Ground state of 5 logarithmic charges on the interval (−1, 2) beside 3 fixed charges

5 classical unit charges move on the interval (−1, 2), with the pair energy −ln|x − x′|. Each also has the energy U(x) = −ln|x + 1| − 2 ln|x| − 3 ln|x − 2|, from a charge 1 fixed at −1, a charge 2 fixed at 0 and a charge 3 fixed at 2. Find the lowest energy E₀, and how many charges lie on each side of 0.

Bounds, including the cost of any other n, are rounded outwards (lower ones down, upper ones up). Gaps come from the printed bounds.

With the order fixed, and the number n of charges left of 0, every term is convex, so the energy lies above its tangent plane and a stationary point is that sector's minimum. Following Stieltjes, let y = Π(x − x_i). The force on x_i from the other mobile charges is y″/(2y′), and must equal U′ = −1/(x + 1) − 2/x − 3/(x − 2). So (x³ − x² − 2x)y″ + (12x² − 2x − 8)y′ vanishes at all 5 zeros of y, and is a multiple of y. The leading power fixes the factor as 80x + λ, with λ still free.

Moving 80xy to the left leaves a tridiagonal eigenvalue problem for λ:
1 ↦ −80x
x ↦ −68x² − 2x − 8
x² ↦ −54x³ − 6x² − 20x
x³ ↦ −38x⁴ − 12x³ − 36x²
x⁴ ↦ −20x⁵ − 20x⁴ − 56x³
x⁵ ↦ −30x⁵ − 80x⁴
The leading minors of λ minus this matrix, by the three-term recursion, are
λ
λ² + 2λ − 640
λ³ + 8λ² − 1988λ − 3840
λ⁴ + 20λ³ − 3836λ² − 31584λ + 1198080
λ⁵ + 40λ⁴ − 5564λ³ − 125328λ² + 4796864λ + 32133120
λ⁶ + 70λ⁵ − 5964λ⁴ − 324248λ³ + 7174624λ² + 226573440λ − 952934400

The last has 6 real roots. Each gives a y with a different n, as isolating its zeros in interval arithmetic shows, so every sector is covered. Σx and E use the unrounded zeros.
λ | Σx | zeros | n | E, at least
−90.013 | −3.001 | −0.942, −0.813, −0.629, −0.414, −0.202 | 5 | 9.6401
−55.172 | −1.259 | −0.929, −0.771, −0.546, −0.288, 1.275 | 4 | 1.9760
−24.428 | 0.279 | −0.911, −0.712, −0.423, 0.903, 1.422 | 3 | −2.0601
3.828 | 1.691 | −0.884, −0.614, 0.608, 1.076, 1.505 | 2 | −2.866617
32.354 | 3.118 | −0.828, 0.399, 0.79, 1.191, 1.566 | 1 | −0.5024
63.431 | 4.672 | 0.269, 0.577, 0.927, 1.283, 1.615 | 0 | 5.3850
Each sector attains its E, so −2.866617 ≤ E₀ ≤ −2.866616, with n = 2. Any other n costs at least 0.80 more. For n = 2, y ≈ x⁵ − 1.691x⁴ − 1.045x³ + 2.060x² + 0.2553x − 0.5337.

Cluster bounds, for comparison. Averaging over all subsets of m charges, E is 20/(m(m − 1)) times the mean energy of a subset in the weaker field tU, with t = (m − 1)/4. The same equation gives a subset's minimum. The last column is the gap per pair, relative to the unit coupling.
m | t | best positions | minimum | factor | lower bound | gap
2 | 1/4 | −0.817, 1.247 | −1.07578 | 10 | −10.758 | 79%
3 | 1/2 | −0.825, 0.675, 1.436 | −1.67703 | 10/3 | −5.591 | 27%
4 | 3/4 | −0.886, −0.561, 0.82, 1.429 | −2.43463 | 5/3 | −4.058 | 12%